Boundary terms in a cluster bound for the extended Hubbard model on the zigzag ladder at n = 1

Spin-½ electrons move on an infinite one-dimensional lattice. The bonds are of two types:
  α (first neighbours): j–(j+1), with t = 1, V = −0.5
  β (second neighbours): j–(j+2), with t = 0.5, V = −0.25
Each site has four bonds.

  H = Σ_bonds [−t T_ij + V q_i q_j] + Σ_sites (U/2) q_i²,

with T_ij = Σ_σ (c†_iσ c_jσ + h.c.) and q_i = n_i − 1. Here U = 6. There is n = 1 electron per site, and e is the ground-state energy per site.

Take 5 consecutive sites, numbered 1 to 5. Which equalities between the means of equivalent operators raise its lower bound on e most, once the weights of H's own terms are optimized?

Bounds are rounded outwards (lower ones down, upper ones up). Gaps and percentages come from the printed numbers.

Averaging a ground state over the lattice's symmetries keeps its energy and gives equivalent terms equal means. So if a cluster operator h has the same total coefficient, for each type of term, as one cell of H − μ Σ q_i, then e = ⟨h⟩, which is at least the lowest level λ of h over all sectors of particle number and Sᶻ. Each bound has its own best μ, and a cluster's means refer to a mixture of the lowest states of h with the right density. The cluster has the bonds α 12 23 34 45, β 13 24 35. Equal weights give
  h = −0.25(T_12 + T_23 + T_34 + T_45) − (1/6)(T_13 + T_24 + T_35) + 0.6(q_1² + q_2² + q_3² + q_4² + q_5²) − 0.125(q_1 q_2 + q_2 q_3 + q_3 q_4 + q_4 q_5) − (1/12)(q_1 q_3 + q_2 q_4 + q_3 q_5) − μ[0.2(q_1 + q_2 + q_3 + q_4 + q_5)],
and e ≥ −0.50268 at μ ≈ 0.00. The largest sector has 100 states. Some of the means that should agree are (uncertified)
  q_1² 0.094, q_2² 0.146, q_3² 0.114;
  T_12 1.049, T_23 0.673;
  q_1 q_2 −0.084, q_2 q_3 −0.051;
  T_13 0.031, T_24 0.137;
  q_1 0.008, q_2 −0.020, q_3 0.023.
The optimized weights, at μ = 0.83, round to
  h = −0.31(T_12 + T_45)/2 − 0.69(T_23 + T_34)/2 − 0.25(T_13 + T_35)/2 − 0.25 T_24 + 0.06(q_1² + q_5²)/2 + 1.63(q_2² + q_4²)/2 + 1.31 q_3² − 0.31(q_1 q_2 + q_4 q_5)/2 − 0.19(q_2 q_3 + q_3 q_4)/2 − 0.19(q_1 q_3 + q_3 q_5)/2 − 0.06 q_2 q_4 − 0.03(q_1 + q_5)/2 − 0.44(q_2 + q_4)/2 − 0.36 q_3.
With 0, 1, 2, … electrons the lowest levels are about 3.08, 1.41, 0.15, −0.31, −0.429, −0.430, −0.402, −0.35, −0.10, 0.56, 1.42. The proved minimum gives e ≥ −0.42969. A separate certificate, not shown, has less rounded coefficients, and its own minimum over all particle numbers gives −0.42965.

Upper bounds come from trial states. Uncorrelated sites, filled at random so as to minimize just the on-site terms, have energy 0. A Hartree–Fock state in a doubled cell (local spins up to 0.45, hardly any net spin) gives e ≤ −0.30070. Matrix-product states of bond dimension 16, 40 and 100 give e ≤ −0.39966, −0.40075 and −0.40085. A gap is the distance from a lower bound to −0.40085, relative to the energy 0.40085 gained over the uncorrelated sites.

If operators F and G are equivalent in the lattice, a multiple of F − G may be added to h, and the best one forces ⟨F⟩ = ⟨G⟩. Below, operators are averaged over the permutations generated by (1 5)(2 4). We write S_i for the spin at i, X_ij = Σ_σ (c†_iσ c_jσ + h.c.)(n_i,−σ − ½), Y_ij = Σ_σ (c†_iσ c_jσ + h.c.)(n_i,−σ − n_j,−σ)², S_ij = ½ c†_i σ c_j + h.c. (σ being the Pauli matrices) and R_kij = c†_k↑ c†_k↓ (c_i↓ c_j↑ + c_j↓ c_i↑) + h.c. For the five types of operator whose means disagree most, among simple ones on up to three orbitals, imposing just the most violated relation gives
  X_25 − X_14, with mean 0.030: e ≥ −0.42901;
  S_2·S_35 − S_1·S_24, with mean 0.028: e ≥ −0.42865;
  q_1 T_34 − q_2 T_45, with mean 0.018: e ≥ −0.42886;
  S_1·S_23 − S_3·S_12, with mean 0.016: e ≥ −0.42883;
  X_31 − X_24, with mean 0.016: e ≥ −0.42851.
Each step below makes such trials and keeps the best, reoptimizing all coefficients.
step | F | G | ⟨F⟩, ⟨G⟩ before | both after | lower bound | its rise as a share of the starting gap
1 | X_31 | X_24 | 0.034, 0.018 | 0.023 | −0.42851 | 4.0%
2 | X_25 | X_14 | 0.037, 0.003 | 0.020 | −0.42773 | 2.7%
3 | Y_24 | Y_13 | 0.054, 0.034 | 0.034 | −0.42595 | 6.2%
4 | R_123 | R_234 | 0.011, 0.002 | 0.005 | −0.42522 | 2.5%
5 | S_1·S_23 | S_2·S_34 | 0.013, 0.002 | 0.007 | −0.42455 | 2.3%
6 | q_1² T_24 | q_2² T_35 | 0.005, −0.003 | −0.002 | −0.42371 | 2.9%
7 | q_3 S_1·S_2 | q_1 S_2·S_3 | 0.002, −0.002 | 0.001 | −0.42345 | 0.9%
8 | X_23 | X_21 | 0.007, −0.002 | 0.003 | −0.42328 | 0.6%
9 | X_13 | X_31 | 0.028, 0.023 | 0.024 | −0.42311 | 0.6%
10 | S_1·S_2 | S_2·S_3 | −0.385, −0.390 | −0.389 | −0.42304 | 0.2%
11 | S_2·S_13 | S_3·S_24 | −0.162, −0.166 | −0.164 | −0.42293 | 0.4%

Optimizing the weights of H's terms imposes 8 relations and gives −0.42965. Whole families, with P_ij = c†_i↑ c†_i↓ c_j↓ c_j↑ + h.c., add to that:
family | more relations | lower bound | share of that gap closed
+ q_k S_i·S_j | 6 | −0.42636 | 11%
+ q_k² S_i·S_j | 6 | −0.42655 | 11%
+ X_ij | 6 | −0.42681 | 10%
+ q_k² T_ij | 6 | −0.42736 | 8.0%
+ S_k·S_ij | 6 | −0.42740 | 7.8%
+ q_k T_ij | 6 | −0.42795 | 5.9%
+ R_kij | 6 | −0.42841 | 4.3%
+ q_i q_j² | 6 | −0.42849 | 4.0%
+ S_i·S_j | 2 | −0.42867 | 3.4%
+ Y_ij | 2 | −0.42885 | 2.8%
+ P_ij | 2 | −0.42919 | 1.6%
+ q_i² q_j² | 2 | −0.42922 | 1.5%
+ q_k q_i q_j | 2 | −0.42938 | 0.9%
+ the families on up to two orbitals together | 20 | −0.42461 | 18%
+ the families on up to three orbitals together | 58 | −0.42144 | 29%
The first eight families' largest mismatches at the optimized weights are q_1 S_2·S_3 0.008 against q_2 S_3·S_4 −0.002; q_2² S_4·S_5 −0.041 against q_1² S_3·S_4 −0.050; X_25 0.039 against X_14 0.009; q_1² T_34 0.107 against q_2² T_45 0.092; S_2·S_35 0.140 against S_1·S_24 0.112; q_1 T_34 0.015 against q_2 T_45 −0.003; R_134 0.003 against R_245 −0.003; q_1 q_4² 0.004 against q_2 q_5² −0.001.
The last row took 2 s from a warm start, and the eleven chosen relations reach 82% of its gain over their starting point.

The gap 0.02059 of the best bound splits among the terms of H by the difference of their uncertified means:
term | coefficient per site | mean in the bound | in the best trial state | part of the gap
q_i² | 3 | 0.11620 | 0.10434 | −0.0356
T_ij on α bonds | −1 | 0.78206 | 0.72168 | 0.0604
q_i q_j on α bonds | −0.5 | −0.05109 | −0.04706 | −0.0020
T_ij on β bonds | −0.5 | 0.02990 | 0.03340 | −0.0018
q_i q_j on β bonds | −0.25 | −0.00565 | −0.00390 | −0.0004

Result: −0.42144 ≤ e ≤ −0.40085, a gap of 5.1%. The lower bound comes from adding the families on up to three orbitals together, by a separate certificate that is not shown. The best mean-field energy found, −0.30070, is too high by 0.10015 to 0.12074.